Bounds on ground-state correlations in the spinless t–V model on the checkerboard lattice at n = 1/2

Spinless fermions move on an infinite two-dimensional lattice with sites A and B in each cell. Each cell's bonds, with the far end's cell offset in brackets, are of two types:
  α (sides): A–B, A–B(1,0), B–A(0,1), A–B(1,−1), with t = 1, V = 2
  β (diagonals): A–A(1,0), B–B(0,1), with t = 0.25, V = 0.5
Each site has six bonds.

  H = Σ_bonds [−t T_ij + V q_i q_j],

with T_ij = c†_i c_j + h.c. and q_i = n_i − ½. There are n = 1/2 fermions per site, or 1 per cell, and e is the ground-state energy per site. What can be proved about ⟨q(A00) q(B00)⟩ and ⟨T(A00,A10)⟩ and about other local means, in any ground state averaged over the translations and point symmetries of H? Sites are named by position, so B10 is site B of cell (1,0).

Bounds and proved ranges are rounded outwards (lower ends down, upper ends up). Percentages and ratios come from the printed numbers.

The state's expectation values (moments) have the given density, and obey four more kinds of constraint. Minimizing and maximizing a mean over all symmetric moments that do so is a semidefinite program, whose dual certifies the range.

Positivity: ⟨O†O⟩ ≥ 0 for every O on one bond, and for all linear combinations of the following. Operators are taken from windows: those of radius 0 to 4, counted in bonds, around the sites A00 B00 hold 2, 10, 28, 54 and 88 sites. The largest supplies c_i. That of radius 1 supplies n_i; c†_i c_j; c_i c_j; q_i c_j. Here a pair i, j is a bond. Adjoints are included. Positivity is also imposed for all O on the sites A01 A02 B10 A11 B11 A12 B12. These involve 828 moments and give e ≥ −1.2644.

Energy: a ground state lies below every trial state. Uncorrelated sites, filled at random, have energy 0. A Hartree–Fock state (densities that differ by up to 0.80 on equivalent sites) gives e ≤ −1.2062. Separate strips holding 13/15 of the bonds, in matrix-product states of bond dimension 50, give e ≤ −1.1744. So the moments' energy is held below −1.2062.

Stationarity: ⟨[H, O]⟩ = 0 for every number-conserving O. A search among O of low degree gave eight independent equations with no new moments, raising the bound to −1.2617.

Stability: the state is a ground state of H − μN for some chemical potential μ, so ⟨O†[H − μN, O]⟩ ≥ 0. This is imposed for linear combinations of one-site operators from the window of radius 1. Since μ is unknown, they have to conserve N. For Hermitian O it is the sum rule ⟨[O, [H, O]]⟩ ≥ 0:
  O = q(A00) gives 4⟨T(A00,B00)⟩ + 0.5⟨T(A00,A10)⟩ ≥ 0.

The table has the proved ranges as constraints are added, and then as some are weakened again.
constraints | ⟨q(A00) q(B00)⟩ | ⟨T(A00,A10)⟩ | seconds
single bonds and energy | −0.250 to 0.022 | −1.000 to 1.000 | <0.1
positivity and energy | −0.215 to −0.108 | −0.090 to 0.163 | 9
+ stationarity | −0.195 to −0.115 | −0.069 to 0.145 | 9
+ stability | −0.195 to −0.115 | −0.069 to 0.145 | 9
no energy ceiling | −0.212 to 0.250 | −0.570 to 0.632 | 7
no energy ceiling and no stability | −0.212 to 0.250 | −0.632 to 0.632 | 9
For ⟨q(A00) q(B00)⟩, stationarity narrows the range by 25%. With no ceiling it is 5.8 times as wide. For ⟨T(A00,A10)⟩, stationarity narrows the range by 15%. With no ceiling it is 5.6 times as wide.

With all constraints, the proved ranges are these, beside uncertified values.
mean | bonds apart | proved range | best trial state
⟨T(A00,A10)⟩ | 1 | −0.069 to 0.145 | 0.008
⟨T(A00,B00)⟩ | 1 | 0.257 to 0.380 | 0.284
⟨T(A00,A01)⟩ | 2 | −0.139 to 0.102 | −0.008
⟨T(A01,A10)⟩ | 2 | −0.143 to 0.113 | 0.000
⟨T(A00,A20)⟩ | 2 | −0.194 to 0.185 | 0.005
⟨T(A00,B01)⟩ | 2 | −0.139 to 0.019 | −0.037
⟨q(A00) q(B00)⟩ | 1 | −0.195 to −0.115 | −0.179
⟨q(A00) q(A10)⟩ | 1 | 0.048 to 0.176 | 0.157
⟨q(A00) q(B01)⟩ | 2 | −0.188 to −0.007 | −0.159
⟨q(A00) q(A20)⟩ | 2 | −0.064 to 0.215 | 0.159
⟨q(A00) q(A01)⟩ | 2 | 0.038 to 0.182 | 0.157
⟨q(A01) q(A10)⟩ | 2 | 0.026 to 0.187 | 0.159

The ranges prove, for instance, ⟨q(A00) q(A10)⟩ > ⟨q(A00) q(B00)⟩, ⟨q(A00) q(A01)⟩ > ⟨q(A00) q(B01)⟩ and ⟨q(A01) q(A10)⟩ > ⟨q(A00) q(B01)⟩. The energy itself is known to 4.6% of the 1.2062 gained over the uncorrelated sites: −1.2617 ≤ e ≤ −1.2062.